Density-matrix bounds for HBeCH₂ as the Be–C bond stretches, (5e, 7o)

The model geometry is planar C2v, with these bond lengths in Å: Be–C 1.66; Be–H1 1.34; C–H2, C–H3 1.09. Angles: C–Be–H1 180°, H2–C–Be 125°. From there Be–C is set to r = 1.4, 1.66, 2, 2.4 and 2.8 Å, the pieces moving rigidly. At each point H is the Coulomb Hamiltonian of 5 electrons in the 7 natural orbitals of a ²B₁ CASSCF/def2-SVP solution, with 4 inner orbitals (3 a₁, 1 b₂) kept full. This finite model is defined by its integrals in double precision, and its lower bounds say nothing about the continuum.

Orbitals at 1.66 Å (C2v labels; main atomic weights; outer means beyond the valence shells):
1 (a₁): σ(Be–C); C 2p 36%, Be 2s 33%, C 2s 19%
2 (a₁): σ(Be–H1); H1 1s 59%, C 2p 14%
3 (b₁): C 2pπ
4 (a₁): σ*(Be–C, Be–H1); Be 2s 58%, H1 1s 21%
5 (a₁): σ*(Be–C, Be–H1); Be 2p 80%
6 (b₁): partly outer C p
7 (b₂): partly outer H1 p

E(r) is H's lowest doublet eigenvalue, in millihartree (mEh) from −54.148 hartree. The correlation energy will mean its depth below Φ, the high-spin determinant of these orbitals with most weight in that state. How do the lower bounds hold up along this path, and what do they prove about its shape?

Energy bounds are rounded outwards (lower ones down, upper ones up). The gaps and percentages that follow come from the printed numbers.

⟨H⟩ is linear in the one- and two-electron density matrices (the moments), so its minimum under conditions that every state obeys is a lower bound, here certified in interval arithmetic. The minimizing moments are called the optimum. With annihilators a, occupations n = a†a and their total N, ⟨B†B⟩ ≥ 0 for any linear combination B of monomials aa (D), a†a† (Q) or a†a (G). For aaa (T1) or a†aa (T2), the three-electron terms cancel in ⟨B†B + BB†⟩ ≥ 0. With S_z = S = 1/2, the sum rules are ⟨X(N↑ − 3)⟩ = ⟨X(N↓ − 2)⟩ = ⟨XS₊⟩ = 0 for X = 1 or a†a.

Full CI gives the trial state Ψ (²B₁), which is numerically exact, so the gaps below are the lower bounds' own slack.
r | natural occupations | weight of Φ | correlation energy | E ≤
1.4 Å | 1.99 1.98 1.00 0.02 0.01 0.01 0.00 | 0.98 | 35.3 | 3.495
1.66 Å | 1.98 1.98 0.99 0.02 0.01 0.01 0.00 | 0.98 | 38.3 | −38.688
2 Å | 1.98 1.96 0.99 0.04 0.02 0.01 0.00 | 0.97 | 44.4 | −18.929
2.4 Å | 1.98 1.92 0.99 0.08 0.02 0.01 0.00 | 0.94 | 53.8 | 27.183
2.8 Å | 1.98 1.83 0.99 0.17 0.02 0.01 0.00 | 0.88 | 68.4 | 67.700

Lower bounds, with each gap as a share of the correlation energy:
r | DQ | DQG | DQG+T1 | DQG+T1+T2
1.4 Å | −29.7 (94%) | 2.688 (2.3%) | 3.206 (0.82%) | 3.490 (0.014%)
1.66 Å | −78.4 (104%) | −39.553 (2.3%) | −39.073 (1.0%) | −38.694 (0.016%)
2 Å | −69.4 (114%) | −20.034 (2.5%) | −19.416 (1.1%) | −18.938 (0.020%)
2.4 Å | −48.8 (141%) | 25.806 (2.6%) | 26.643 (1.0%) | 27.171 (0.022%)
2.8 Å | −53.6 (177%) | 66.250 (2.1%) | 67.103 (0.87%) | 67.686 (0.020%)
mean seconds | 0.4 | 0.6 | 1.2 | 7.3

Next is the DQG optimum, uncertified. An eigenvalue is the least value of a condition's mean square over B with coefficients of norm 1 (– if above −10⁻⁵).
r | DQG gap | largest difference from Ψ's occupations | T1 eigenvalue | T2 eigenvalue | gap closed by T1
1.4 Å | 0.807 | 0.0011 | −0.0012 | −0.0027 | 64%
1.66 Å | 0.865 | 0.0012 | −0.0017 | −0.0034 | 55%
2 Å | 1.105 | 0.0025 | −0.0020 | −0.0045 | 56%
2.4 Å | 1.377 | 0.0040 | −0.0037 | −0.0049 | 61%
2.8 Å | 1.450 | 0.0032 | −0.0041 | −0.0050 | 59%

At 1.66 Å, Ψ has the leading weights |2210000⟩ 0.976, |1111100⟩ 0.0044, |2012000⟩ 0.0043 (digits are occupations of that point's natural orbitals, in order). The DQG optimum violates T1, for example on orbitals 2 [σ(Be–H1)], 3 [C 2pπ] and 6 [partly outer C p]. For B = a₆↑a₃↑a₂↑ (braces are anticommutators), {B†, B} = n₂↑n₃↑n₆↑ + (1−n₂↑)(1−n₃↑)(1−n₆↑) = 1 − n₂↑ − n₃↑ − n₆↑ + n₂↑n₃↑ + n₂↑n₆↑ + n₃↑n₆↑ has the mean 0.0005 in Ψ, but −0.0009 in that optimum. Alone, this inequality gives E ≥ −39.548, closing 0.6% of the gap.

That optimum also violates T2, for example on orbitals 1 [σ(Be–C)] and 2 [σ(Be–H1)]. Take B₁ = a†₂↑a₂↓a₁↓ and B₂ = a†₁↑a₂↓a₁↓.
rounded mean of | Ψ | DQG
{B₁†, B₁} = n₁↓(1−n₂↑)n₂↓ + (1−n₁↓)n₂↑(1−n₂↓) = n₂↑ − n₁↓n₂↑ + n₁↓n₂↓ − n₂↑n₂↓ | 0.0008 | 0.0003
{B₂†, B₂} = (1−n₁↑)n₁↓n₂↓ + n₁↑(1−n₁↓)(1−n₂↓) | 0.0011 | 0.0002
{B₁†, B₂} = −[n₁↓n₂↓ − (1−n₁↓)(1−n₂↓)]a†₁↑a₂↑ = (1 − n₁↓ − n₂↓)a†₁↑a₂↑ | 0.0009 | 0.0008
In the last column the cross term's size exceeds the Cauchy–Schwarz limit √(0.0003×0.0002) = 0.0002. For B = B₁ − B₂, ⟨B†B + BB†⟩ = 0.0003 + 0.0002 − 2×0.0008 = −0.0011, against 0.0001 in Ψ. Alone, this 2×2 block gives E ≥ −39.549, closing 0.5% of the gap.

At 2.8 Å, where the DQG gap is largest in mEh, Ψ has the leading weights |2210000⟩ 0.881, |2012000⟩ 0.063, |2111000⟩ 0.036. The DQG optimum violates T2, for example on orbitals 2 [σ(Be–C)], 3 [C 2pπ], 4 [σ*(Be–C)], 5 [σ*(Be–H1)] and 6 [partly outer]. Take B₁ = a†₃↑a₅↓a₂↓ and B₂ = a†₆↑a₅↓a₄↓.
rounded mean of | Ψ | DQG
{B₁†, B₁} = n₂↓(1−n₃↑)n₅↓ + (1−n₂↓)n₃↑(1−n₅↓) = n₃↑ − n₂↓n₃↑ + n₂↓n₅↓ − n₃↑n₅↓ | 0.0703 | 0.0727
{B₂†, B₂} = n₄↓n₅↓(1−n₆↑) + (1−n₄↓)(1−n₅↓)n₆↑ | 0.0028 | 0.0003
{B₁†, B₂} = [n₅↓ + (1−n₅↓)]a†₂↓a†₆↑a₄↓a₃↑ = a†₂↓a†₆↑a₄↓a₃↑ | 0.0114 | 0.0130
In the last column the cross term's size exceeds the Cauchy–Schwarz limit √(0.0727×0.0003) = 0.0047. For B = B₁ − 4B₂, ⟨B†B + BB†⟩ = 0.0727 + 16×0.0003 − 8×0.0130 = −0.0265, against 0.0239 in Ψ. Alone, this 2×2 block gives E ≥ 66.263, closing 0.9% of the gap.

That optimum also violates T1, for example on orbitals 2 [σ(Be–C)], 4 [σ*(Be–C)] and 5 [σ*(Be–H1)]. For B = a₅↑a₄↑a₂↑, {B†, B} = n₂↑n₄↑n₅↑ + (1−n₂↑)(1−n₄↑)(1−n₅↑) = 1 − n₂↑ − n₄↑ − n₅↑ + n₂↑n₄↑ + n₂↑n₅↑ + n₄↑n₅↑ has the mean 0.0005 in Ψ, but −0.0013 in that optimum. Alone, this inequality gives E ≥ 66.259, closing 0.6% of the gap.

One point's lower bound and another's upper bound enclose E(2.8 Å) − E(1.66 Å), which the trial energies put at 106.388.
conditions | at least | at most | width over that
DQG | 66.250 − (−38.688) = 104.938 | 67.700 − (−39.553) = 107.253 | 2.2%
DQG+T1 | 67.103 − (−38.688) = 105.791 | 67.700 − (−39.073) = 106.773 | 0.92%
DQG+T1+T2 | 67.686 − (−38.688) = 106.374 | 67.700 − (−38.694) = 106.394 | 0.019%
DQG proves that 1.66 Å is the lowest of these points in this orbital space, whereas DQ cannot rule out 2 Å, 2.4 Å or 2.8 Å.